Exactly solvable pieces for the SU(3) Heisenberg model on the pendant-spin square lattice, J = (1, 1)

SU(3) spins, each with three colours, sit on the infinite square lattice with one extra site hanging from every site. Its 2D cell has two sites (A, B), and A(1,0) is A shifted by (1,0) cells. Each cell's three bonds form two symmetry classes:
class 1, J₁ = 1: A–A(1,0), A–A(0,1) (making a connected net)
class 2, J₂ = 1: A–B (to the pendant sites, making dimers)
H = Σ J Pᵢⱼ counts each bond once, and Pᵢⱼ swaps two sites' colours. Bound the ground-state energy per site, e.

Let pₖ be the mean of ⟨P⟩ over class k. The classes have 1 and 1/2 bonds per site, so e = p₁ + (1/2)p₂. An operator inequality on a small piece, averaged over its symmetry copies, constrains p₁ and p₂ in any state. Minimizing e under such constraints gives a lower bound. A piece's sites are numbered as listed. The sum C of all swaps within a set equals Σ (column − row) over the boxes of its Young diagram, which has at most three rows, and subsets' diagrams combine by the Littlewood–Richardson rule. Diagrams are given by row lengths, in the order of the C terms.

Single bonds allow −1 ≤ p₁, p₂ ≤ 1, so e ≥ −3/2, with the optimum p = (−1, −1).

Stars.
(a) On the five-arm star {A, B, A(1,0), A(−1,0), A(0,1), A(0,−1)}, P₁₂+P₁₃+P₁₄+P₁₅+P₁₆ = C(1…6) − C(2…6) has minimum −2, at [3,2,1] [3,2] (C = 0, 2) and [4,1,1] [4,1] (C = 3, 5), and next −1, for example at [2³] [2,2,1] (C = −3, −2). Its bonds 1–3, 1–4, 1–5, 1–6 (class 1) and 1–2 (class 2) give 4p₁ + p₂ ≥ −2, which the last optimum's −5 violates.
By p₂ ≥ −1 and (a), e = (1/4)p₂ + (1/4)(4p₁ + p₂) ≥ −1/4 − 1/2 = −3/4, now at p = (−1/4, −1).

Complete multipartite pieces.
(b) On the square {A, A(1,1), A(1,0), A(0,1)} (opposite corners first), P₁₃+P₁₄+P₂₃+P₂₄ = C(1…4) − C(3,4) − C(1,2) has minimum −2, at [2,1,1] [2] [1,1] (C = −2, 1, −1) and [2,2] [2] [2] (C = 0, 1, 1), up to swapping like groups of sites, and next 0, for example at [2,1,1] [1,1] [1,1] (C = −2, −1, −1). Its four bonds of class 1 give 4p₁ ≥ −2, which the last optimum's −1 satisfies.
They gain nothing, as p = (−1/4, −1) still satisfies the one inequality kept for these pieces.

Trial states give upper bounds.
A group of n sites, antisymmetrized in n colours, has P = −1 inside. Between groups of n and m sites with s colours in common, ⟨P⟩ = s/(nm).
Colour {A, B} with 1,2 and {A(0,1), B(0,1)} with 1,3, and repeat by (1,1) and (1,−1). Then p₁ = 1/4 and p₂ = −1, so e ≤ −1/4 = −0.25.
Random colours have e = 1/2, and the trial state gains 3/4 on that.

Each row keeps the pieces above it, except in the last column. Gaps run from the exact fractions above to the −1/4 of the trial state, relative to that gain.
pieces added | inequalities kept for these pieces (the strongest for each left side) | e ≥ | gap | e ≥ from these and single bonds
single bonds | 4 | −1.5000 | 167% | −1.5000
stars | 5 | −0.7500 | 67% | −0.7500
complete multipartite pieces | 1 | −0.7500 | 67% | −1.0000
The last column also rests on:
  for complete multipartite pieces, e = (1/2)p₂ + (1/4)(4p₁) ≥ −1/2 − 1/2 = −1
Of the inequalities kept in all rows together, four aren't printed above, as no bound in the table needs them.

So −0.7500 ≤ e ≤ −0.2500. The trial state leaves slack 0 in p₂ ≥ −1 and 2 in (a). Multiplied by 1/4 and 1/4, that is 0% and 100% of the gap of 1/2. With e ≤ −1/4, the inequalities above force −0.500 ≤ p₁ ≤ 0.250; p₂ ≤ 0.500.

With unweighted pieces alone, the bound depends on the number of colours as follows:
colours | inequalities that decide | e ≥
2 | 2p₁ + p₂ ≥ −1 (three-arm star) | −1/2
3 | p₂ ≥ −1 (bond); 4p₁ + p₂ ≥ −2 (five-arm star) | −3/4
4 | p₂ ≥ −1 (bond); 4p₁ + p₂ ≥ −3 (five-arm star) | −1
5 | p₂ ≥ −1 (bond); 4p₁ + p₂ ≥ −4 (five-arm star) | −5/4
6 or 8 | p₁ ≥ −1 (bond); p₂ ≥ −1 (bond) | −3/2